A two-dimensional donor in a disc with a magnetic field: hypervirial bounds

In effective atomic units, H = ½(−i∇ + A)² − 1/r acts in the 2D continuum region r < 4, with ψ = 0 at r = 4. The vector potential A_φ = 0.125r describes a uniform field B = 0.25. States go as e^(imφ). Use moments of the density to locate E, the lowest level with m = −1, and its force on the wall at r = R = 4, meaning −∂E/∂R at fixed potential. Levels are counted within that sector.

Bounds, including intermediate ones, are rounded outwards (lower ones down, upper ones up), and the e at which the search starts is rounded down. Gaps come from the printed numbers.

Here ½(m/r + A_φ)² = 0.5/r² − 0.125 + 0.0078125r². With r = 4x and e = 32E, u = √r × (radial function) obeys −u″ + Qu = eu, where Q = (3/4)/x² − 8/x − 4 + 4x². Let ∫u² dx = 1 and w = u′(1)². For g(0) = 0, the commutator with g∂ + ∂g gives ⟨Dg⟩ = g(1)w, where Dg = ½g‴ + 2(e − Q)g′ − Q′g. So
  g = x: w = 2e + 8⟨1/x⟩ + 8 − 16⟨x²⟩
  g = x²: w = 4e⟨x⟩ − (3/2)⟨1/x⟩ + 24 + 16⟨x⟩ − 24⟨x³⟩
  g = x³: w = 6e⟨x²⟩ + 40⟨x⟩ + 24⟨x²⟩ − 32⟨x⁴⟩
  g = x⁴: w = 8e⟨x³⟩ + (15/2)⟨x⟩ + 56⟨x²⟩ + 32⟨x³⟩ − 40⟨x⁵⟩
  g = x⁵: w = 10e⟨x⁴⟩ + 24⟨x²⟩ + 72⟨x³⟩ + 40⟨x⁴⟩ − 48⟨x⁶⟩
  g = x⁶: w = 12e⟨x⁵⟩ + (105/2)⟨x³⟩ + 88⟨x⁴⟩ + 48⟨x⁵⟩ − 56⟨x⁷⟩
  g = x⁷: w = 14e⟨x⁶⟩ + 96⟨x⁴⟩ + 104⟨x⁵⟩ + 56⟨x⁶⟩ − 64⟨x⁸⟩
  g = x⁸: w = 16e⟨x⁷⟩ + (315/2)⟨x⁵⟩ + 120⟨x⁶⟩ + 64⟨x⁷⟩ − 72⟨x⁹⟩
If Dg > 0 inside and g(1) ≤ 0, the two sides have opposite signs, so no level has that e. Dg is linear in e, so checking two energies excludes all between. The windows below are placed knowing the levels, from local-energy bounds.

The terms −0.125 + 0.0078125r² are at least −0.125. Removing the wall at r = 4 lowers every level, to the Coulomb level n = 1 + 1/2 = 3/2, so E ≥ −1²/(2·1.5²) − 0.125 ≥ −0.3473. The search therefore starts at e = −12.

g = x + 4x² − 34x³ + 68x⁴ − 57x⁵ + 18x⁶ has g(1) = 0 and
  x·Dg = e(2x + 16x² − 204x³ + 544x⁴ − 570x⁵ + 216x⁶) + 2 + 104x − 786x² + 1608x³ − 1079x⁴ + 392x⁵ − 1856x⁶ + 2736x⁷ − 1008x⁸.
At e = −12 that is 2 + 80x − 978x² + 4056x³ − 7607x⁴ + 7232x⁵ − 4448x⁶ + 2736x⁷ − 1008x⁸, which stays above 0.62 on 0 < x < 1, coming closest near x = 0.27.
At e = −10 that is 2 + 84x − 946x² + 3648x³ − 6519x⁴ + 6092x⁵ − 4016x⁶ + 2736x⁷ − 1008x⁸, which stays above 0.14 on 0 < x < 1, coming closest near x = 0.31.
This excludes −12 ≤ e ≤ −10.

g = 6x + 31x² − 348x³ + 886x⁴ − 1014x⁵ + 560x⁶ − 121x⁷ has g(1) = 0 and
  x·Dg = e(12x + 124x² − 2088x³ + 7088x⁴ − 10140x⁵ + 6720x⁶ − 1694x⁷) + 3/2 + 792x − 6779x² + 16832x³ − 16000x⁴ + 8240x⁵ − 21144x⁶ + 41896x⁷ − 31360x⁸ + 7744x⁹.
At e = −10 that is 3/2 + 672x − 8019x² + 37712x³ − 86880x⁴ + 109640x⁵ − 88344x⁶ + 58836x⁷ − 31360x⁸ + 7744x⁹, which stays above 1.3 on 0 < x < 1, coming closest near x = 0.69.
At e = −8 that is 3/2 + 696x − 7771x² + 33536x³ − 72704x⁴ + 89360x⁵ − 74904x⁶ + 55448x⁷ − 31360x⁸ + 7744x⁹, which stays above 0.19 on 0 < x < 1, coming closest near x = 0.61.
This excludes −10 ≤ e ≤ −8.

g = x − 25x² + 85x³ − 355x⁵ + 572x⁶ − 362x⁷ + 84x⁸ has g(1) = 0 and
  x·Dg = e(2x − 100x² + 510x³ − 3550x⁵ + 6864x⁶ − 5068x⁷ + 1344x⁸) + 91/2 − 592x + 3000x² − 6496x³ + 5070x⁴ − 1336x⁵ + 3038x⁶ + 6848x⁷ − 26656x⁸ + 23168x⁹ − 6048x¹⁰.
At e = 1 that is 91/2 − 590x + 2900x² − 5986x³ + 5070x⁴ − 4886x⁵ + 9902x⁶ + 1780x⁷ − 25312x⁸ + 23168x⁹ − 6048x¹⁰, which stays above 0.49 on 0 < x < 1, coming closest near x = 0.51.
At e = 8 that is 91/2 − 576x + 2200x² − 2416x³ + 5070x⁴ − 29736x⁵ + 57950x⁶ − 33696x⁷ − 15904x⁸ + 23168x⁹ − 6048x¹⁰, which stays above 0.46 on 0 < x < 1, coming closest near x = 0.18.
This excludes 1 ≤ e ≤ 8.

Local-energy bounds show that the lowest level is the only one between e = −8 and 1, with the next Δ ≈ 31.3 higher. For each degree of g, linear programs extend chains of excluded windows inwards from those two values until the steps become small, each aimed part of the way to the known level and checked exactly. On what is left, any g with g(1) = 1 puts w between the extremes of Dg.
degree | new windows | e ≥ | e ≤ | gap/Δ | w ≥ | w ≤ | seconds
4 | 0 | −8.0 | 1.0 | 0.29 | 6 | 26 | 0.05
6 | 3 | −8.0 | −2.1 | 0.19 | 9.7 | 19.2 | 0.1
8 | 13 | −7.04 | −6.17 | 0.028 | 11.1 | 12.5 | 0.3
10 | 28 | −6.70 | −6.45 | 0.0080 | 11.68 | 12.07 | 0.7
12 | 6 | −6.67 | −6.48 | 0.0061 | 11.74 | 12.02 | 0.3
14 | 8 | −6.577 | −6.511 | 0.0021 | 11.875 | 11.972 | 0.4
16 | 8 | −6.546 | −6.520 | 8.3e-4 | 11.920 | 11.960 | 0.6
The best of these give −0.20457 ≤ E ≤ −0.20375, and the force w/(2R³) = w/128 lies between 0.09312 and 0.09344.

The eigenfunction has e ≈ −6.52, ⟨1/x⟩ ≈ 2.617, ⟨x⟩ ≈ 0.4638 and ⟨x²⟩ ≈ 0.2456 (uncertified), so the first relation reads w ≈ −13.04 + 20.94 + 8.00 − 3.93 ≈ 12.0.